When does the well e^(−r) − e^(−4r) first bind in the s wave? Pointwise and averaged bounds

Take H = −∇² − g v(r) (ħ = 1, mass ½) in the continuum in three dimensions, with v(r) = e^(−r) − e^(−4r). Bound states with ℓ = 0 appear at g = g₁, g₂, …. Write the radial function at zero energy as f/r, and bound g₁ by iterating from f₀ = 1 − e^(−r). Compare the start 1 − e^(−3r), and the case of v multiplied by e^(−r).

Bounds are rounded outwards (lower ones down, upper ones up), and Temple's parameter ρ is rounded down. Errors and gaps come from the printed numbers.

Let h = Gf be the bounded solution of −h″ = v f with h(0) = 0. G has a positive kernel and eigenvalues 1/gⱼ, so g₁ lies between the extremes of f/Gf for any positive f (Collatz–Wielandt). Put fₙ₊₁ = Gfₙ.

v f₀ = e^(−r) − e^(−2r) − e^(−4r) + e^(−5r)
f₁ = 291/400 − e^(−r) + e^(−2r)/4 + e^(−4r)/16 − e^(−5r)/25
f₀/f₁ has its minimum 1/(291/400) = 400/291 ≈ 1.3746 at r = ∞, and has its maximum, from the slopes, 1/(9/20) = 20/9 ≈ 2.2222 at r = 0. Indeed f₀ − (400/291)f₁ = z(1 − z)(109 + 9z + 9z² − 16z³)/291 ≥ 0, with z = e^(−r).
v f₁ = 291e^(−r)/400 − e^(−2r) + e^(−3r)/4 − 291e^(−4r)/400 + 17e^(−5r)/16 − 29e^(−6r)/100 − e^(−8r)/16 + e^(−9r)/25
f₂ = 1023883/2073600 − 291e^(−r)/400 + e^(−2r)/4 − e^(−3r)/36 + 291e^(−4r)/6400 − 17e^(−5r)/400 + 29e^(−6r)/3600 + e^(−8r)/1024 − e^(−9r)/2025
f₁/f₂ has its minimum (291/400)/(1023883/2073600) = 1508544/1023883 ≈ 1.4734 at r = ∞, and has its maximum, from the slopes, (9/20)/(1669/5760) = 2592/1669 ≈ 1.5530 at r = 0. Indeed f₁ − (1508544/1023883)f₂ = z(1 − z)(29433104 − 19032996z − 2271396z² − 4110965z³ + 5152155z⁴ + 291291z⁵ + 291291z⁶ − 297984z⁷)/409553200 ≥ 0, with z = e^(−r). Then f₃ and f₄ are found in the same way, but not written out.

G is symmetric, so aᵢ₊ⱼ = ∫₀^∞ v fᵢ fⱼ dr depends only on i + j, and each aₖ/aₖ₊₁ is a Rayleigh quotient above g₁.
a₀ = 1 − 1 + 1/3 − 1/4 + 2/5 − 1/6 = 19/60 ≈ 0.3166667
a₁ = 211307/1008000 ≈ 0.2096300, a₀/a₁ = 319200/211307 ≈ 1.510598
a₂ ≈ 0.1396028, a₁/a₂ ≈ 1.501617
a₃ ≈ 0.09305884, a₂/a₃ ≈ 1.500156
a₄ ≈ 0.06204319, a₃/a₄ ≈ 1.499904

Temple's inequality needs a number ρ ≤ g₂. Here Tr G = ∫ r v dr = 15/16 = 0.9375, so g₁ ≤ a₁/a₂ ≤ 1.502 gives g₂ ≥ 1/(15/16 − 1/1.502) ≥ 3.68. With ρ = 3.68, g₁ ≥ (ρaₖ₊₁ − aₖ)/(ρaₖ₊₂ − aₖ₊₁) if the numerator is positive, and k = 0 gives about 0.454772/0.304108. The row for fₙ gives the extremes of fₙ₋₁/fₙ, and then Temple's lower and Rayleigh's upper bound from the unrounded moments up to a₂ₙ, each pair with its relative gap.

iterate | least ratio | greatest | gap/g₁ | Temple | Rayleigh | gap/g₁
f₁ | 1.37 | 2.23 | 57% | 1.4954 | 1.5017 | 0.42%
f₂ | 1.473 | 1.554 | 5.4% | 1.49973 | 1.499905 | 0.012%
f₃ | 1.4947 | 1.5078 | 0.87% | 1.4998464 | 1.4998520 | 0.00037%
f₄ | 1.49890 | 1.5012 | 0.15% | 1.49985008 | 1.499850260 | 0.000012%

A validated node count gives 1.499850205 < g₁ < 1.499850206, and g₂ ≈ 8.424. Measured from the middle of that interval, the last step divided the least ratio's error by 5.4 and Rayleigh's by 33. Knowing g₂ ≥ 8.42 would raise Temple's bound at f₂ to 1.49984949, and cut its error from 0.0080% to 0.000048%.

Starting instead from f₀ = 1 − e^(−3r):
v f₀ = e^(−r) − 2e^(−4r) + e^(−7r)
f₁ = 351/392 − e^(−r) + e^(−4r)/8 − e^(−7r)/49
f₀/f₁ has its minimum 1/(351/392) = 392/351 ≈ 1.1168 at r = ∞, and has its maximum, from the slopes, 3/(9/14) = 14/3 ≈ 4.6667 at r = 0. Indeed f₀ − (392/351)f₁ = z(1 − z)(392 + 392z + 41z² − 8z³ − 8z⁴ − 8z⁵)/351 ≥ 0, with z = e^(−r).
v f₁ = 351e^(−r)/392 − e^(−2r) − 351e^(−4r)/392 + 9e^(−5r)/8 − 57e^(−8r)/392 + e^(−11r)/49
f₂ = 979371/1548800 − 351e^(−r)/392 + e^(−2r)/4 + 351e^(−4r)/6272 − 9e^(−5r)/200 + 57e^(−8r)/25088 − e^(−11r)/5929
f₁/f₂ has its minimum (351/392)/(979371/1548800) = 2516800/1777377 ≈ 1.4160 at r = ∞, and has its maximum, from the slopes, (9/14)/(9369/24640) = 1760/1041 ≈ 1.6907 at r = 0.
a₀ = 1 − 3/4 + 3/7 − 1/10 = 81/140 ≈ 0.5785714
a₁ = 351/392 − 1/2 − 351/784 + 17/40 + 351/2744 − 249/1568 + 65/4312 − 1/686 = 214569/603680 ≈ 0.3554350, a₀/a₁ = 4312/2649 ≈ 1.627784
a₂ = 207461/887040 ≈ 0.2338801, a₁/a₂ = 15448968/10165589 ≈ 1.519732
So a₁/a₂ gives g₁ ≤ 1.520, an error of 1.3% instead of 0.12%, and f₁/f₂ lies between 1.416 and 1.70, a gap of 19% instead of 5.4%.

For v multiplied by e^(−r), from f₀ = 1 − e^(−r):
v f₀ = e^(−2r) − e^(−3r) − e^(−5r) + e^(−6r)
f₁ = 19/150 − e^(−2r)/4 + e^(−3r)/9 + e^(−5r)/25 − e^(−6r)/36
f₀/f₁ has an interior minimum just above 6.33 at r ≈ 0.72, and has its maximum 1/(19/150) = 150/19 ≈ 7.8947 at r = ∞.
v f₁ = 19e^(−2r)/150 − e^(−4r)/4 − 7e^(−5r)/450 + 29e^(−7r)/100 − 5e^(−8r)/36 − e^(−10r)/25 + e^(−11r)/36
f₂ = 18021543/948640000 − 19e^(−2r)/600 + e^(−4r)/64 + 7e^(−5r)/11250 − 29e^(−7r)/4900 + 5e^(−8r)/2304 + e^(−10r)/2500 − e^(−11r)/4356
f₁/f₂ has an interior minimum just above 6.547 at r ≈ 0.52, and has its maximum (19/150)/(18021543/948640000) ≈ 6.6676 at r = ∞.
a₀ = 1/2 − 2/3 + 1/4 − 1/5 + 1/3 − 1/7 = 31/420 ≈ 0.07380952
a₁ = 139571/12474000 ≈ 0.01118895, a₀/a₁ = 920700/139571 ≈ 6.596643
a₂ ≈ 0.0016994390, a₁/a₂ ≈ 6.583910
a₃ ≈ 0.00025817249, a₂/a₃ ≈ 6.582572
a₄ ≈ 0.000039221663, a₃/a₄ ≈ 6.582395
Tr G = 21/100 = 0.21 and g₁ ≤ a₁/a₂ ≤ 6.584 allow ρ = 17.2. Temple's quotient at f₂ is about 0.0027411278/0.00041644011, so the moments give 6.582285 ≤ g₁ ≤ 6.582396, while f₁/f₂ lies between 6.547 and 6.668. These gaps are 0.0017% and 1.8% of the node count's g₁ ≈ 6.58236.